Temple and Schur bounds for Fe₃Cr as a butterfly

Site 1 is Cr³⁺ (s = 3/2); sites 2, 3, 4 are Fe³⁺ (s = 5/2). H = Σ J Sᵢ·Sⱼ over 5 bonds (model values, cm⁻¹):
J = 25 on 1–4
J = 20 on 1–3
J = 16 on 1–2
J = 10 on 2–3, 2–4
Bound E(S), the lowest energy of total spin S, and find the ground state's spin.

Bounds are rounded outwards (lower ones down, upper ones up), and the squared elements w and the terms of Schur's sum are rounded up. Errors and differences come from the printed numbers.

With S(…) summing spins, H is H₀ = 10 S₂·S(3,4) + 20 S₁·S(2,3,4) plus V = −4 S₁·S₂ + 5 S₁·S₄. If S(3,4) and S(2,3,4) have spins a and b, H₀ has Kambe's levels ε = −5 a(a+1) − 5 b(b+1) + 10 S(S+1) − 81.25. Piece by piece,
  −4 S₁·S₂ ≥ −4×(3/2)×(5/2) = −15
  5 S₁·S₄ ≥ −5×(3/2)×(5/2 + 1) = −26.25
So V ≥ −15 − 26.25 = −41.25.

By Weyl, a sector's nth level is at least its nth ε − 41.25; ρ is this bound for n = 2. Its first Kambe state has ⟨H⟩ = η ≥ E, where each bond of V adds J × projection factors × the dot product of the groups it joins. V's squared elements w to other states follow from 6j symbols, and only nonzero ones are listed. Temple gives E ≥ η − Σw/(ρ − η) if η < ρ. The Schur complement gives E ≥ L if L < ρ and Σ w/(ε − 41.25 − L) ≤ η − L.

S = 1, 12 multiplets: (a, b) = (5, 5/2) at ε = −255, (4, 5/2) at −205, (4, 3/2) at −180, (3, 5/2) at −165, …
  η = −255 − 4×(−5/7)×(−21/4) + 5×(6/7)×(−21/4) = −292.5, and ρ = −246.25.
  To (4, 5/2) at −205: w = 5²×11/16 < 17.19
  To (4, 3/2) at −180: w = 5²×11/12 < 22.92
  Temple: E ≥ −292.5 − 40.11/46.25 ≥ −293.368.
  Schur: L = −293.185 works, as 17.19/46.935 + 22.92/71.935 ≤ 0.3663 + 0.3187 = 0.685 ≤ 0.685.

S = 2, 17 multiplets: (a, b) = (5, 7/2) at ε = −250, (5, 5/2) at −215, (4, 7/2) at −200, (4, 5/2) at −165, …
  η = −250 − 4×(−11/63)×(−27/4) + 5×(37/63)×(−27/4) = −7687/28, between −274.53572 and −274.53571, and ρ = −256.25.
  To (5, 5/2) at −215: w = (−2×4 − 5)²×45/49 < 155.21
  To (4, 7/2) at −200: w = 5²×36/49 < 18.368
  To (4, 5/2) at −165: w = 5²×55/49 < 28.062
  Temple: E ≥ −274.53572 − 201.64/18.28571 ≥ −285.563.
  Schur: L = −281.51 works, as 155.21/25.26 + 18.368/40.26 + 28.062/75.26 ≤ 6.1445 + 0.45624 + 0.37287 = 6.97361 ≤ 6.97428.

S = 3, 19 multiplets: (a, b) = (5, 9/2) at ε = −235, (5, 7/2) at −190, (4, 9/2) at −185, (5, 5/2) at −155, …
  η = −235 − 4×(7/99)×(−33/4) + 5×(46/99)×(−33/4) = −1511/6, between −251.8334 and −251.8333, and ρ = −231.25.
  To (5, 7/2) at −190: w = (−2×4 − 5)²×91/72 < 213.6
  To (4, 9/2) at −185: w = 5²×91/144 < 15.8
  To (4, 7/2) at −140: w = 5²×91/72 < 31.6
  Temple: E ≥ −251.8334 − 261/20.5833 ≥ −264.514.
  Schur: L = −260.104 works, as 213.6/28.854 + 15.8/33.854 + 31.6/78.854 ≤ 7.4028 + 0.4668 + 0.4008 = 8.2704 ≤ 8.2706.

Diagonalization certifies −292.94587 ≤ E(1) ≤ −292.94586. Errors from that upper end, relative to η − E ≈ −292.5 + 292.94586 = 0.44586, with Schur and Ritz keeping the lowest Kambe states exactly:
  Weyl: ≥ −296.25 (741%)
  Temple: ≥ −293.368 (95%)
  1 state: ≥ −293.185 (54%), ≤ −292.5 (100%)
  2 states: ≥ −292.991 (10%), ≤ −292.746 (45%)
  3 states: ≥ −292.9477 (0.41%), ≤ −292.9422 (0.82%)
  5 states: ≥ −292.94600 (0.031%), ≤ −292.94519 (0.15%)
Second-order perturbation theory, −292.5 − 17.19/50 − 22.92/75 ≈ −293.149, is too low by 46% of η − E.

For other spins Weyl gives E(4) ≥ −251.25 from (5, 11/2), E(0) ≥ −241.25 from (4, 3/2), E(5) ≥ −216.25 from (5, 13/2), and no less for the rest. So S = 1 is lowest, by between −281.51 + 292.94586 = 11.43586 and −274.53571 + 292.94587 = 18.41016 cm⁻¹.